Ground-state bootstrap of a tetrahedron of quartic oscillators

On the whole of ℝ⁴, with ħ = 1, H = ½(p_x² + p_y² + p_z² + p_w²) + V and
  V = (x² + y² + z² + w²) + 0.5(x⁴ + y⁴ + z⁴ + w⁴) + [(x − w)² + (y − w)² + (y − z)² + (z − w)²] + [(x² − y²)² + (x² − z²)²].
Bound the ground energy E₀ on both sides.

Bounds, including derived ones, are rounded outwards (lower ones down, upper ones up). Widths, growth factors and percentages come from the printed numbers, and keep two significant digits.

Expanded, V = 2.5x⁴ − 2x²y² − 2x²z² + 1.5y⁴ + 1.5z⁴ + 0.5w⁴ + 2x² − 2xw + 3y² − 2yz − 2yw + 3z² − 2zw + 4w². The ground state is invariant under (x, y, z, w) → (−x, −y, −z, −w) and (y, z) → (z, y). The partial derivatives of V are
  V_x = 10x³ − 4xy² − 4xz² + 4x − 2w
  V_y = −4x²y + 6y³ + 6y − 2z − 2w
  V_z = −4x²z + 6z³ − 2y + 6z − 2w
  V_w = 2w³ − 2x − 2y − 2z + 8w
Stationarity, ⟨[H, O]⟩ = 0, gives
  O = xp_x: ⟨p_x²⟩ = 10⟨x⁴⟩ − 4⟨x²y²⟩ − 4⟨x²z²⟩ + 4⟨x²⟩ − 2⟨xw⟩
  O = yp_y: ⟨p_y²⟩ = −4⟨x²y²⟩ + 6⟨y⁴⟩ + 6⟨y²⟩ − 2⟨yz⟩ − 2⟨yw⟩
  O = wp_w: ⟨p_w²⟩ = 2⟨w⁴⟩ − 2⟨xw⟩ − 2⟨yw⟩ − 2⟨zw⟩ + 8⟨w²⟩
  O = xp_y − yp_x: −14⟨x³y⟩ + 10⟨xy³⟩ + 4⟨xyz²⟩ + 2⟨xy⟩ − 2⟨xz⟩ − 2⟨xw⟩ + 2⟨yw⟩ = 0
  O = xp_z − zp_x: −14⟨x³z⟩ + 4⟨xy²z⟩ + 10⟨xz³⟩ − 2⟨xy⟩ + 2⟨xz⟩ − 2⟨xw⟩ + 2⟨zw⟩ = 0
  O = xp_w − wp_x: −10⟨x³w⟩ + 4⟨xy²w⟩ + 4⟨xz²w⟩ + 2⟨xw³⟩ − 2⟨x²⟩ − 2⟨xy⟩ − 2⟨xz⟩ + 4⟨xw⟩ + 2⟨w²⟩ = 0
So E₀ = ⟨ε⟩, with ε = 7.5x⁴ − 6x²y² − 6x²z² + 4.5y⁴ + 4.5z⁴ + 1.5w⁴ + 4x² − 4xw + 6y² − 4yz − 4yw + 6z² − 4zw + 8w².

Every state has ⟨O†O⟩ ≥ 0, and the ground state also has ⟨O†[H, O]⟩ ≥ 0, as O cannot lower its energy. For O = ∂_x + W, with a polynomial W, these are ⟨P⟩ ≥ 0 and ⟨N⟩ ≥ 0, where
  P = xV_x + W² − W_x, N = ½V_xx − 2WV_x + 0.5|∇W|², and likewise in the other variables.

From below:
  O = ∂_x + 2.1x − 0.04y − 0.04z − 0.41w: P₁ = 10x⁴ − 4x²y² − 4x²z² + 8.41x² − 0.168xy − 0.168xz − 3.722xw + 0.0016y² + 0.0032yz + 0.0328yw + 0.0016z² + 0.0328zw + 0.1681w² − 2.1
  O = ∂_y − 0.04x + 2.4y − 0.45z − 0.42w: P₂ = −4x²y² + 6y⁴ + 0.0016x² − 0.192xy + 0.036xz + 0.0336xw + 11.76y² − 4.16yz − 4.016yw + 0.2025z² + 0.378zw + 0.1764w² − 2.4
  O = ∂_z − 0.04x − 0.45y + 2.4z − 0.42w: P₃ = −4x²z² + 6z⁴ + 0.0016x² + 0.036xy − 0.192xz + 0.0336xw + 0.2025y² − 4.16yz + 0.378yw + 11.76z² − 4.016zw + 0.1764w² − 2.4
  O = ∂_w − 0.41x − 0.42y − 0.42z + 2.8w: P₄ = 2w⁴ + 0.1681x² + 0.3444xy + 0.3444xz − 4.296xw + 0.1764y² + 0.3528yz − 4.352yw + 0.1764z² − 4.352zw + 15.84w² − 2.8
  ε − 0.5P₁ − 0.5P₂ − 0.5P₃ − 0.5P₄ = 2.5x⁴ − 2x²y² − 2x²z² + 1.5y⁴ + 1.5z⁴ + 0.5w⁴ − 0.29065x² − 0.0102xy − 0.0102xz − 0.0246xw − 0.07025y² − 0.018yz − 0.0214yw − 0.07025z² − 0.0214zw − 0.18045w² + 4.85
This is 4.77 plus a sum of squares, whose exact Gram matrix has size 11.
Hence E₀ ≥ 4.77.

From above:
  O = ∂_x + 3.6x + 0.1y + 0.1z + 0.1w: N₅ = −72x⁴ − 2x³y − 2x³z − 2x³w + 28.8x²y² + 28.8x²z² + 0.8xy³ + 0.8xy²z + 0.8xy²w + 0.8xyz² + 0.8xz³ + 0.8xz²w − 13.8x² − 0.8xy − 0.8xz + 13.6xw − 2y² + 0.4yw − 2z² + 0.4zw + 0.4w² + 8.495
  O = ∂_y + 0.1x + 3.3y + 0.2z + 0.1w: N₆ = 0.8x³y + 26.4x²y² + 1.6x²yz + 0.8x²yw − 1.2xy³ − 39.6y⁴ − 2.4y³z − 1.2y³w − 2x² − 1.2xy + 0.4xz + 0.4xw − 30.6y² + 10.8yz + 12yw + 0.8z² + 1.2zw + 0.4w² + 8.475
  O = ∂_z + 0.1x + 0.2y + 3.3z + 0.1w: N₇ = 0.8x³z + 1.6x²yz + 26.4x²z² + 0.8x²zw − 1.2xz³ − 2.4yz³ − 39.6z⁴ − 1.2z³w − 2x² + 0.4xy − 1.2xz + 0.4xw + 0.8y² + 10.8yz + 1.2yw − 30.6z² + 12zw + 0.4w² + 8.475
  O = ∂_w + 0.1x + 0.1y + 0.1z + 3.1w: N₈ = −0.4xw³ − 0.4yw³ − 0.4zw³ − 12.4w⁴ + 0.4x² + 0.8xy + 0.8xz + 10.8xw + 0.4y² + 0.8yz + 10.8yw + 0.4z² + 10.8zw − 46.6w² + 8.82
  −ε − 0.18N₅ − 0.18N₆ − 0.18N₇ − 0.17N₈ = 5.46x⁴ + 0.216x³y + 0.216x³z + 0.36x³w − 3.936x²y² − 0.576x²yz − 0.144x²yw − 3.936x²z² − 0.144x²zw + 0.072xy³ − 0.144xy²z − 0.144xy²w − 0.144xyz² + 0.072xz³ − 0.144xz²w + 0.068xw³ + 2.628y⁴ + 0.432y³z + 0.216y³w + 0.432yz³ + 0.068yw³ + 2.628z⁴ + 0.216z³w + 0.068zw³ + 0.608w⁴ − 0.864x² + 0.152xy + 0.152xz − 0.428xw − 0.344y² − 0.024yz − 0.284yw − 0.344z² − 0.284zw − 0.294w² − 6.0795
This is −6.5 plus a sum of squares, whose exact Gram matrix has size 11.
Hence E₀ ≤ 6.5.

Give weight 1 to x, y, z and w and weight 2 to each momentum. Both conditions, for all O up to a total weight, and stationarity, for products of two such O, form a semidefinite program in the moments. Its least and greatest ⟨H⟩ bound E₀, and its duals are checked exactly. The width between the bounds is relative to the zero-point energy, E₀ − min V ≈ 5.27.

constraints | free moments | lower | upper | width | seconds
⟨V⟩ with position moments only | 29 | 0 | none | — | 0.03
weight 2, without ⟨O†[H, O]⟩ ≥ 0 | 26 | 4.80 | none | — | 0.05
weight 2 (19 operators) | 26 | 4.80 | 6.19 | 0.26 | 0.08
weight 3 (55 operators) | 88 | 5.2651 | 5.300 | 0.0066 | 0.7
weight 4 (140 operators) | 228 | 5.267620 | 5.26796 | 6.5×10⁻⁵ | 15

Trial states give E₀ ≤ 5.367 (Hartree product) and E₀ ≤ 5.267641 (15 oscillator states a variable). The bootstrap's upper bound passes the first at weight 3.

With constraints left out at weight 3, each bound's distance from the opposite end of the best interval, [5.267620, 5.267641], grows by the factor in brackets:

restriction | lower | upper
⟨O†[H, O]⟩ ≥ 0 only to weight 2, stationarity kept | 4.80 (×180) | 6.19 (×28)
⟨O†O⟩ only to weight 2 | 4.80 (×180) | 6.19 (×28)
no O of weight 3 acts on x | 5.06 (×82) | 5.63 (×11)
no O of weight 3 acts on y or z | 5.03 (×94) | 5.65 (×12)
no O of weight 3 acts on w | 5.231 (×14) | 5.340 (×2.2)

The same constraints bound other means. The further columns are uncertified.

mean of | certified at weight 3 | a loose optimum at weight 2, without ⟨O†[H, O]⟩ ≥ 0 | Hartree product state
x² | [0.1819, 0.1902] | 0.24 | 0.18
y² | [0.1814, 0.1855] | 0.22 | 0.17
w² | [0.1792, 0.1808] | 0.20 | 0.17
xy | [0.0048, 0.0077] | 0.014 | 0 within 10⁻⁴
zw | [0.0267, 0.0287] | 0.042 | 0 within 10⁻⁴
x⁴ | [0.0961, 0.1025] | 0.060 | 0.092
p_x² | [1.376, 1.410] | 1.06 | 1.39

The variance of y is at least 0.181, so the dipole sum rule makes its polarizability at least 4 × 0.181² ≥ 0.131. A Gaussian with variances 0.18, 0.17, 0.17 and 0.17 gives E₀ ≤ 5.385, above the best upper bound by 2.2% of the zero-point energy. The harmonic approximation min V + ½Σω, with min V ≈ 0 and ω ≈ 1.41, 2, 2.83, 3.16, gives 4.7, which is provably too low.